Bose–Hubbard model on the square–octagon lattice at filling 1/3

Each site of the infinite square–octagon lattice (the 4.8.8 tiling, whose squares are joined by link bonds) holds any number of bosons, n = b†b. A site has 2 square bonds and 1 link bond.
H = −Σ_square K_ij − ¼ Σ_link K_ij + Σ u_i, with K_ij = b_i†b_j + h.c. and u = 6n(n − 1).
Bound e, the lowest energy per site at mean density ⟨n⟩ = 1/3.

Bounds and percentage ranges are rounded outwards (lower ends down, upper ends up). Gaps and other percentages come from the printed numbers.

Anderson's bound writes H as a sum of overlapping cluster Hamiltonians h, each at least its lowest level. A chemical potential handles the density: replacing u by v = u + 2.25n shifts e by 0.75. Each h conserves N = Σ n, so small N can be diagonalized (levels at or near the minimum are rounded down, to certified floors). For the tail of large N, h is bounded by a sum of one-site floors, since ±K_ij ≤ n_i + n_j.
A square bond has h = −K₁₂ + (4/9)(v₁ + v₂). On |1, 1⟩, |2, 0⟩ (symmetrized) it is [2, −2; −2, 22/3]. For N = 0…2 the lowest levels are 0, −0.0001, 1.333. For whole n the floor is (8/3)n² − (8/3)n ≥ 0 on each end, so h ≥ 0 for all N.
A link bond has 1/4 times the h of a square bond.
So e ≥ −0.75 − 0.0001 + 1/2 × (−0.0001) ≥ −0.751.

For the star of bonds around a site, let h be 0.5u + 0.8n at the centre, plus the mean of 0.36u + 0.55n − K over its 2 square neighbours, plus 0.14u + 0.02n − 0.125K for its link neighbour. For N = 0…4 the lowest levels are 0, −0.237, −0.2383, −0.061, 0.704. For whole n the floor is 3n² − 3.325n ≥ 2n − 2.325 on the centre, 1.08n² − 1.305n ≥ 2n − 2.29 on each of 2 tips and 0.84n² − 0.945n ≥ 2n − 2.53 on one tip, so h ≥ 2N − 9.435, which is at least 0.565 from N = 5 on. The stars add up to H with u replaced by u + 1.37n, so e ≥ −137/300 − 0.2383 ≥ −0.695.

Trial states bound e from above. The best Gutzwiller product of one-site states that was found has probabilities P(0), P(1), … ≈ 0.671, 0.325, 0.004, <0.001, … with |⟨b⟩| = 0.52. From its unrounded amplitudes, on-site energy 0.049 and hopping −0.605 give e ≤ −0.556. Products of clusters of 2 sites, holding 1/2 of the square bonds, give −0.578. Those of 4 sites, holding all the square bonds, give −0.624.

In the table, a cluster's bonds first have equal weights within a class, each with its share of its ends. Then each u, n and bond gets its own weight. The chemical potential is optimized for every entry. Sectors up to the listed N (lower for a row's smaller clusters) are certified one by one, on symmetric states, which hold the lowest level by Perron–Frobenius. A double star is a bond and every bond that touches it. 'With all neighbours' adds every adjacent site, and all bonds among them. A ball of radius 2 has the sites within two steps of one, and their bonds. Gaps from the reweighted bounds to −0.624 are relative to T = 0.650, the size of the hopping energy in the cluster product.
clusters | sites | N ≤ | states in the largest sector | e ≥ (equal) | e ≥ (reweighted) | gap | seconds
bonds | 2, 2 | 24 | 13 | −0.751 | −0.751 | 20% | 0.2
stars | 4 | 5 | 34 | −0.708 | −0.695 | 11% | 0.1
4-rings + link bonds | 4, 2 | 5 | 10 | −0.696 | −0.676 | 8.0% | 0.05
double stars | 6, 6 | 7 | 396 | −0.688 | −0.662 | 5.8% | 0.4
bonds with all neighbours | 6, 6 | 8 | 651 | −0.679 | −0.656 | 4.9% | 0.8
4-rings with all neighbours | 8 | 13 | 10404 | −0.650 | −0.646 | 3.4% | 4
balls of radius 2 | 9 | 15 | 153120 | −0.666 | −0.647 | 3.5% | 240

Once averaged over the lattice's symmetries, a state has the same ⟨n⟩, ⟨u⟩ and ⟨K⟩ throughout each class, and reweighting exploits that. The optimum of the equally weighted 4-rings with all neighbours has these uncertified averages:
part | averages | its best share of the class's u or K
α: 4 sites of degree 3 | ⟨n⟩ = 0.34, ⟨u⟩ = 0.026 | 0.94
β: 4 sites of degree 1 | ⟨n⟩ = 0.16, ⟨u⟩ = 0.005 | 0.06
4 square bonds α–α | ⟨K⟩ = 0.63 | 1.00
4 link bonds α–β | ⟨K⟩ = 0.39 | 1.00
After reweighting, ⟨u⟩ = 0.025 on sites, ⟨K⟩ = 0.61 on square bonds and ⟨K⟩ = 0.48 on link bonds. Leaving the weights of n or of u unoptimized gives −0.649 or −0.646. With all weights free, also making equivalent sites agree on every P(n) up to n = 4 adds nothing visible. At the reweighted optimum (−0.646) the 8-site cluster has N = 2 and 3 with weights 0.33 and 0.67, and P(n) ≈ 0.669, 0.329, 0.002, <0.001, … on a site of degree 3, against 0.669, 0.329, 0.002, <0.001, … in the cluster product. Thus −0.646 ≤ e ≤ −0.624, and the Gutzwiller bound is too high by 10% to 14% of T.

With the hopping scaled by s, using reweighted 4-rings with all neighbours:
s | e ≥ | Gutzwiller e ≤ | its largest |⟨b⟩|
1/4 | −0.156 | −0.128 | 0.49
1/2 | −0.316 | −0.264 | 0.50
3/4 | −0.480 | −0.407 | 0.51
5/4 | −0.815 | −0.710 | 0.53
3/2 | −0.986 | −0.868 | 0.53
2 | −1.333 | −1.194 | 0.54
As e is concave in s, the true hopping energy at s = 1 is at least (−1.333 + 0.624)/1 = −0.709 and at most (−0.624 + 0.156)/0.75 = −0.624.